Bounds on the lowest ²A₂″ and ⁴A₂″ levels of He₂H₃⁴⁺ (trigonal bipyramid, R = 2.5 bohr)

Three electrons move in the continuum around fixed nuclei: He(1) and He(2) are the poles of a trigonal bipyramid with every edge R, and H(1), H(2) and H(3) go round its equator, where R = 2.5. In atomic units Ĥ = h₁ + h₂ + h₃ + 1/r₁₂ + 1/r₁₃ + 1/r₂₃, with h = −∇²/2 − 2/r_He(1) − 2/r_He(2) − 1/r_H(1) − 1/r_H(2) − 1/r_H(3). Energies omit the nuclear repulsion, 3·1/2.5 + 6·2/2.5 + 4/4.082 ≈ 6.980. The point group is D3h, with He(1) at (0, 0, 2.04) and H(1) at (1.44, 0, 0) and the others placed by symmetry. In each of the sectors ²A₂″ (transforming like z) and ⁴A₂″, the levels are E₀ ≤ E₁ ≤ …, with each multiplet counted once. Enclose E₀.

Bounds are rounded outwards (lower ones and ρ down, upper ones up). Percentage gaps come from the printed numbers.

The simplest bound unites the centres. With the hydrogen-like g_A = −∇²/2 − 7/r_A, h = (2/7)g_He(1) + (2/7)g_He(2) + (1/7)g_H(1) + (1/7)g_H(2) + (1/7)g_H(3), so dropping the repulsion and filling each g's shells gives at least −55.125 for doublets (1s² 2s) and −36.75 for quartets (1s 2s 2p). The states of h below −1.12 are counted by the eigenvalues above 1 of its Birman–Schwinger kernel. Expanding that in 1925 Sturmians, with a bound on the rest, shows that eigenvalue number 29 is at most 0.981, so there are only 28: 7×a₁′ + 4×a₂″ + 5×e′ + 3×e″ + a₂′. Gaussian orbitals |i⟩ approximate those, and 2×a₂″ + 2×e′ + e″ + 3×a₁′ more allow for correlation. Bounds on their residuals prove h ≥ Σ eᵢ|i⟩⟨i| − 1.12(1 − P), where P projects on all 39. These are the main ones used below, with their radius about the centre of charge, their mean inverse distance from each kind of centre (which shows where they sit) and their e:

orbital | √⟨r²⟩ | ⟨1/r_He(1)⟩ | ⟨1/r_H(1)⟩ | e
1a₁′ | 1.99 | 1.01 | 0.46 | −3.777
1a₂″ | 2.11 | 1.12 | 0.42 | −3.711
2a₁′ | 1.69 | 0.62 | 0.65 | −3.033
1e′ | 1.86 | 0.41 | 0.68 | −2.653
1e″ | 2.5 | 0.46 | 0.41 | −2.007
2a₂″ | 2.1 | 0.60 | 0.48 | −1.986
3a₁′ | 2.7 | 0.38 | 0.44 | −1.931
4a₁′ | 3.6 | 0.41 | 0.32 | −1.505
5a₁′ | 3.1 | 0.36 | 0.45 | −1.363

Without repulsion a configuration has its bare energy, the sum of its e. Bazley's projection restores part of the repulsion: by Cauchy–Schwarz, 1/r₁₂ is at least the operator that is (Q r₁₂ Q)⁻¹ on a set Q of orbital pairs and 0 elsewhere. One use of it is to split Ĥ into pairs, as half the sum of hᵢ + hⱼ + 2/rᵢⱼ. Each term is then above −6.946 (³A₂″) as a triplet and −6.948 (¹A₁′) as a singlet. That gives (3/4)(−6.946 − 6.948) ≥ −10.421 for doublets, which have on average 3/2 pairs of each kind, and (3/2)(−6.946) ≥ −10.419 for quartets, whose three pairs are all triplets. With the three projected repulsions kept together, a state with an electron outside P is only known to lie above the other two electrons' bound plus that electron's −1.12. That is a ceiling on the bounds, at −7.219 − 1.12 = −8.339 for doublets and −7.213 − 1.12 = −8.333 for quartets. With all pairs in Q, the sectors with the lowest bounds are:

sector | lowest configuration | bare | configurations | E₀ ≥
²A₂″ | (1a₁′)² 1a₂″ | −3.777 − 3.777 − 3.711 = −11.265 | 1898 | −9.819
²A₁′ | 1a₁′ (1a₂″)² | −3.777 − 3.711 − 3.711 = −11.199 | 1975 | −9.701
²E′ | (1a₁′)² 1e′ | −3.777 − 3.777 − 2.653 = −10.207 | 3357 | −9.066
²E″ | 1a₁′ 1a₂″ 1e′ | −3.777 − 3.711 − 2.653 = −10.141 | 3210 | −9.043
²A₂′ | 1a₁′ (1e′)² | −3.777 − 2.653 − 2.653 = −9.083 | 1411 | ceiling
⁴A₂″ | 1a₁′ 1a₂″ 2a₁′ | −3.777 − 3.711 − 3.033 = −10.521 | 848 | −9.397
⁴E″ | 1a₁′ 1a₂″ 1e′ | −3.777 − 3.711 − 2.653 = −10.141 | 1516 | −9.070
⁴E′ | 1a₁′ 1a₂″ 1e″ | −3.777 − 3.711 − 2.007 = −9.495 | 1520 | −8.445
⁴A₁′ | 1a₁′ 1a₂″ 2a₂″ | −3.777 − 3.711 − 1.986 = −9.474 | 823 | −8.356
⁴A₂′ | 1a₁′ (1e′)² | −3.777 − 2.653 − 2.653 = −9.083 | 712 | ceiling

The next bare energies in ²A₂″ are 1a₁′ 1a₂″ 2a₁′ at −10.521, 1a₂″ (2a₁′)² at −9.777 and (1a₁′)² 2a₂″ at −9.540. The next bare energies in ⁴A₂″ are 1a₁′ 1a₂″ 3a₁′ at −9.419, 1a₁′ 1a₂″ 4a₁′ at −8.993 and 1a₁′ 1a₂″ 5a₁′ at −8.851. With Q limited to pairs of the lowest orbitals (51 s in all), the ceiling and the first two levels' bounds are:

orbitals | ²A₂″ ceiling | E₀ ≥ | E₁ ≥ | ⁴A₂″ ceiling | E₀ ≥ | E₁ ≥
2 | −8.349 | −10.257 | −9.911 | −8.343 | −10.257 | −9.155
3 | −8.345 | −9.891 | −9.323 | −8.338 | −9.468 | −9.150
5 | −8.345 | −9.888 | −9.320 | −8.338 | −9.468 | −9.150
8 | −8.344 | −9.879 | −9.241 | −8.337 | −9.428 | −9.149
12 | −8.341 | −9.864 | −9.235 | −8.335 | −9.421 | −8.721
18 | −8.341 | −9.856 | −9.225 | −8.335 | −9.415 | −8.472
28 | −8.341 | −9.852 | −9.212 | −8.334 | −9.410 | −8.468
34 | −8.340 | −9.835 | −9.201 | −8.333 | −9.402 | −8.460
39 | −8.339 | −9.819 | −9.172 | −8.333 | −9.397 | −8.455

For a normalized ψ of K symmetrized correlated Gaussians, λ = ⟨Ĥ⟩ is an upper bound and r = (Ĥ − λ)ψ is the residual. If λ < ρ ≤ E₁, then (Ĥ − E₀)(Ĥ − ρ) ≥ 0, which gives Temple's E₀ ≥ λ − ‖r‖²/(ρ − λ). Even with half its kinetic energy, h is certified to stay above −7.5. So with T the electrons' kinetic energy and any s > 0, Ĥ + c ≥ (T + s)/2 for c = 22.5 + s/2. Dividing the product by Ĥ + c discounts the residual's short wavelengths, and gives the weighted bound E₀ ≥ λ − μ(ρ + c)/(ρ − λ) for a certified μ ≥ 2⟨r|(T + s)⁻¹|r⟩. Both norms are rounded up far enough to cover the rounding of λ.

²A₂″ has ρ = −9.172, s = 5 and c = 25:

K | λ | ‖r‖² | μ | Temple's bound | weighted bound | seconds
1 | −9.072 | 9.66 | 0.694 | no bound | no bound | 0.5
2 | −9.414 | 9.39 | 0.378 | −48.3 | −34.138 | 1
4 | −9.619 | 7.96 | 0.178 | −27.5 | −15.922 | 2.0
8 | −9.712 | 6.10 | 0.0889 | −21.1 | −12.318 | 4.5
16 | −9.752 | 4.10 | 0.0311 | −16.83 | −10.601 | 14
32 | −9.765 | 2.55 | 0.00955 | −14.07 | −10.020 | 50
64 | −9.7691 | 1.32 | 0.00246 | −11.98 | −9.8344 | 190

In the last row ρ − λ = 0.5971, so the weighted bound subtracts 0.00246·15.828/0.5971 ≤ 0.0653.

⁴A₂″ has ρ = −8.455, s = 5 and c = 25:

K | λ | ‖r‖² | μ | Temple's bound | weighted bound | seconds
1 | −8.962 | 10.9 | 0.573 | −30.5 | −27.661 | 0.5
2 | −9.254 | 9.33 | 0.204 | −21.0 | −13.479 | 1
4 | −9.337 | 6.15 | 0.0711 | −16.31 | −10.671 | 2.1
8 | −9.366 | 3.14 | 0.0211 | −12.82 | −9.750 | 4.9
16 | −9.378 | 2.88 | 0.00863 | −12.50 | −9.533 | 15
32 | −9.3824 | 1.31 | 0.00215 | −10.80 | −9.4208 | 54
64 | −9.38334 | 0.598 | 0.000486 | −10.028 | −9.39201 | 200

In the last row ρ − λ = 0.92834, so the weighted bound subtracts 0.000486·16.545/0.92834 ≤ 0.00867.

Here are the lower bounds together. In brackets is each one's gap to the best upper bound, relative to the ionization energy (the ion's ground energy, from a separate trial function, less this level's upper bound: −7.216 + 9.769 = 2.553 for ²A₂″) and the mean electron repulsion (1.111 for ⁴A₂″).

method | ²A₂″ | ⁴A₂″
united centres | −55.125 (1777%) | −36.75 (2463%)
bare | −11.265 (59%) | −10.521 (102%)
pairs | −10.421 (26%) | −10.419 (93%)
Bazley, 39 orbitals | −9.819 (2.0%) | −9.397 (1.2%)
Temple | −11.98 (87%) | −10.028 (58%)
weighted | −9.8344 (2.6%) | −9.39201 (0.78%)
E₀ ∈ | [−9.819, −9.7691] | [−9.39201, −9.38334]

⁴A₂″ − ²A₂″ is in [0.37709, 0.43566], and the first row whose bound on ⁴A₂″ proves that order is "Bazley, 39 orbitals". Adding at least 6.979 for the centres puts ²A₂″ above −2.840, at least 2.007 above separated ground-state He + He⁺ + H⁺ + H⁺ + H⁺ (at most −(2 − 5/16)² − 2 ≤ −4.847, by a screened 1s² trial function). Adding at least 6.979 for the centres puts ⁴A₂″ above −2.414, at least 2.086 above separated ground-state He⁺ + He⁺ + H + H⁺ + H⁺ (−2 − 2 − 1/2 = −4.5). The lowest doublet is ²A₂″, as the same methods give ²A₁′ ≥ −9.701, ²E′ ≥ −9.066, ²E″ ≥ −9.043 and at least −8.339 in every other sector. The lowest quartet is ⁴A₂″, as the same methods give ⁴E″ ≥ −9.070, ⁴E′ ≥ −8.445, ⁴A₁′ ≥ −8.356 and at least −8.333 in every other sector. The last trial functions have these means, which are not bounds (Σ runs over the electrons or their pairs, and equivalent centres are averaged):

state | kinetic energy | r₁₂ | Σ1/rᵢⱼ | Σ1/r_He(1) | Σ1/r_H(1)
²A₂″ | 4.425 | 3.02 | 1.334 | 2.830 | 1.402
⁴A₂″ | 4.967 | 3.09 | 1.111 | 2.733 | 1.510